Which solvable potential comes closest to a hollow exponential well in two dimensions?

In the continuum in two dimensions, H = −∇² + V(r) (ħ = 1, mass ½), with V(r) = −8r e^(−r). With n radial nodes, bound the levels (n = 0, m = 0), (n = 0, |m| = 1), (n = 0, |m| = 2) and (n = 1, |m| = 1) by pointwise comparison with solvable potentials. Errors, in brackets, are relative to the binding energy.

Bounds are rounded outwards (lower ones down, upper ones up). Errors and the gap come from the printed numbers.

Let U be V plus the centrifugal term. If U − W ≥ c everywhere, min–max puts each level above c plus W's level, and U − W ≤ c puts it below. Each c is proved in interval arithmetic, for rounded parameters. Only some of the forms tried are listed. On each side the last is the best, leaving aside any that barely improves on a simpler one. Errors are measured from the middle of the node count's interval.

For n = 0, m = 0, U = −8r e^(−r) − 0.25/r², and a validated node count gives −2.036 < E < −2.035.
- The Coulomb form, W = s(s − 1)/r² − b/r, has the level −b²/(2n + 2s)². With s = 0.5 and b = 0.446: W = −0.25/r² − 0.446/r and U − W ≥ −2.526, tightest at r ≈ 1.1. Adding −(0.446/1)² ≈ −0.199 gives E ≥ −2.73 (34%).
- The Pöschl–Teller form, W = α²s(s − 1)/sinh²(αr) − α²b(b + 1) sech²(αr), has the level −α²(b − s − 2n)² if b > s + 2n. With α = 0.31, s = 0.5 and b = 5.4: W = −0.024025/sinh²(0.31r) − 3.321216 sech²(0.31r) and U − W ≥ −0.007, tightest at r ≈ 1.3 and ∞. Adding −(0.31·4.9)² ≈ −2.307 gives E ≥ −2.32 (14%).
- From below, the search found no gain from moving s away from 0.5 in the Coulomb form.
- Kratzer, with s = 2.86 and b = 9.99: W = 5.3196/r² − 9.99/r and U − W ≤ 1.566, tightest at r ≈ 1.2 and 3.9. Adding −(9.99/5.72)² ≈ −3.050 gives E ≤ −1.48 (27%).
- The pseudoharmonic form, W = s(s − 1)/r² + b²r², has the level b(4n + 2s + 1). With s = 0.97 and b = 0.531: W = −0.0291/r² + 0.281961r² and U − W ≤ −3.348, tightest at r ≈ 0.59 and 2.0. Adding 0.531·2.94 ≈ 1.561 gives E ≤ −1.78 (13%).
The gap is 27%. This is how far the two best curves lie from U:
r | 0.26 | 0.7 | 1.3 | 2.2 | 3.1
probability inside r | 2% | 15% | 47% | 86% | 98%
Pöschl–Teller, below | 1.695 | 0.388 | 0.0002 | 0.204 | 0.362
pseudoharmonic, above | 1.543 | 0.022 | 0.094 | 0.012 | 0.502

For n = 0, |m| = 1, U = −8r e^(−r) + 0.75/r², and a validated node count gives −1.2518 < E < −1.2517.
- Coulomb, with s = 1.5 and b = 2.72: W = 0.75/r² − 2.72/r and U − W ≥ −0.887, tightest at r ≈ 1.7. Adding −(2.72/3)² ≈ −0.822 gives E ≥ −1.71 (37%).
- Pöschl–Teller, with α = 0.38, s = 1.5 and b = 4.53: W = 0.1083/sinh²(0.38r) − 3.61734996 sech²(0.38r) and U − W ≥ −0.0069, tightest at r ≈ 1.8 and ∞. Adding −(0.38·3.03)² ≈ −1.3257 gives E ≥ −1.333 (6.5%).
- The Morse form, W = α²b²(e^(−2α(r − s)) − 2e^(−α(r − s))), has the level −α²(b − n − ½)² if b > n + ½, on the whole line, which only lowers it. With α = 0.85, s = 1.32 and b = 1.75: W = 2.21265625[e^(−1.7(r − 1.32)) − 2e^(−0.85(r − 1.32))] and U − W ≥ −0.1978, tightest at r ≈ 0.95 and 2.3. Adding −(0.85·1.25)² ≈ −1.1289 gives E ≥ −1.327 (6.0%).
- Pseudoharmonic, with s = 1.6 and b = 0.523: W = 0.96/r² + 0.273529r² and U − W ≤ −3.31, tightest at r ≈ 0.57 and 2.1. Adding 0.523·4.2 ≈ 2.197 gives E ≤ −1.11 (11%).
- Pöschl–Teller, with α = 0.39, s = 1.74 and b = 4.71: W = 0.19584396/sinh²(0.39r) − 4.09059261 sech²(0.39r) and U − W ≤ 0.111, tightest at r ≈ 1.1 and 2.5. Adding −(0.39·2.97)² ≈ −1.3417 gives E ≤ −1.230 (1.7%).

For n = 0, |m| = 2, U = −8r e^(−r) + 3.75/r², and a validated node count gives −0.43842 < E < −0.43841.
- Pöschl–Teller, with α = 0.41, s = 2.5 and b = 4.18: W = 0.630375/sinh²(0.41r) − 3.63976844 sech²(0.41r) and U − W ≥ −0.0031, tightest at r ≈ 2.2 and ∞. Adding −(0.41·1.68)² ≈ −0.4744 gives E ≥ −0.478 (9.0%).
- Morse, with α = 0.88, s = 1.91 and b = 1.27: W = 1.24902976[e^(−1.76(r − 1.91)) − 2e^(−0.88(r − 1.91))] and U − W ≥ −0.0044, tightest at r ≈ 3.0. Adding −(0.88·0.77)² ≈ −0.4591 gives E ≥ −0.464 (5.8%).
- Pseudoharmonic, with s = 2.52 and b = 0.403: W = 3.8304/r² + 0.162409r² and U − W ≤ −2.6451, tightest at r ≈ 0.35 and 2.8. Adding 0.403·6.04 ≈ 2.43412 gives E ≤ −0.210 (52%).
- Kratzer, with s = 3.9 and b = 12: W = 11.31/r² − 12/r and U − W ≤ 1.9685, tightest at r ≈ 3.3. Adding −(12/7.8)² ≈ −2.3669 gives E ≤ −0.398 (9.2%).
- Pöschl–Teller, with α = 0.41, s = 2.67 and b = 4.45: W = 0.74954109/sinh²(0.41r) − 4.07684525 sech²(0.41r) and U − W ≤ 0.09808, tightest at r ≈ 2.9. Adding −(0.41·1.78)² ≈ −0.53261 gives E ≤ −0.4345 (0.89%).

For n = 1, |m| = 1, U = −8r e^(−r) + 0.75/r², and a validated node count gives −0.08430 < E < −0.08429.
- Pöschl–Teller, with α = 0.4, s = 1.5 and b = 4.42: W = 0.12/sinh²(0.4r) − 3.833024 sech²(0.4r) and U − W ≥ 0, tightest at r ≈ 2.5 and ∞. Adding −(0.4·0.92)² ≈ −0.13542 gives E ≥ −0.1355 (61%).
- Morse, with α = 0.81, s = 1.34 and b = 1.94: W = 2.46929796[e^(−1.62(r − 1.34)) − 2e^(−0.81(r − 1.34))] and U − W ≥ −0.00087, tightest at r ≈ 3.7 and ∞. Adding −(0.81·0.44)² ≈ −0.12702 gives E ≥ −0.1279 (52%).
- Pöschl–Teller, with α = 0.4, s = 1.73 and b = 4.52: W = 0.202064/sinh²(0.4r) − 3.992064 sech²(0.4r) and U − W ≤ 0.02732, tightest at r ≈ 4.7. Adding −(0.4·0.79)² ≈ −0.09986 gives E ≤ −0.0725 (14%).

By these comparisons, the step from (n = 0, |m| = 2) up to (n = 1, |m| = 1) is between 0.306 and 0.392, which proves their order.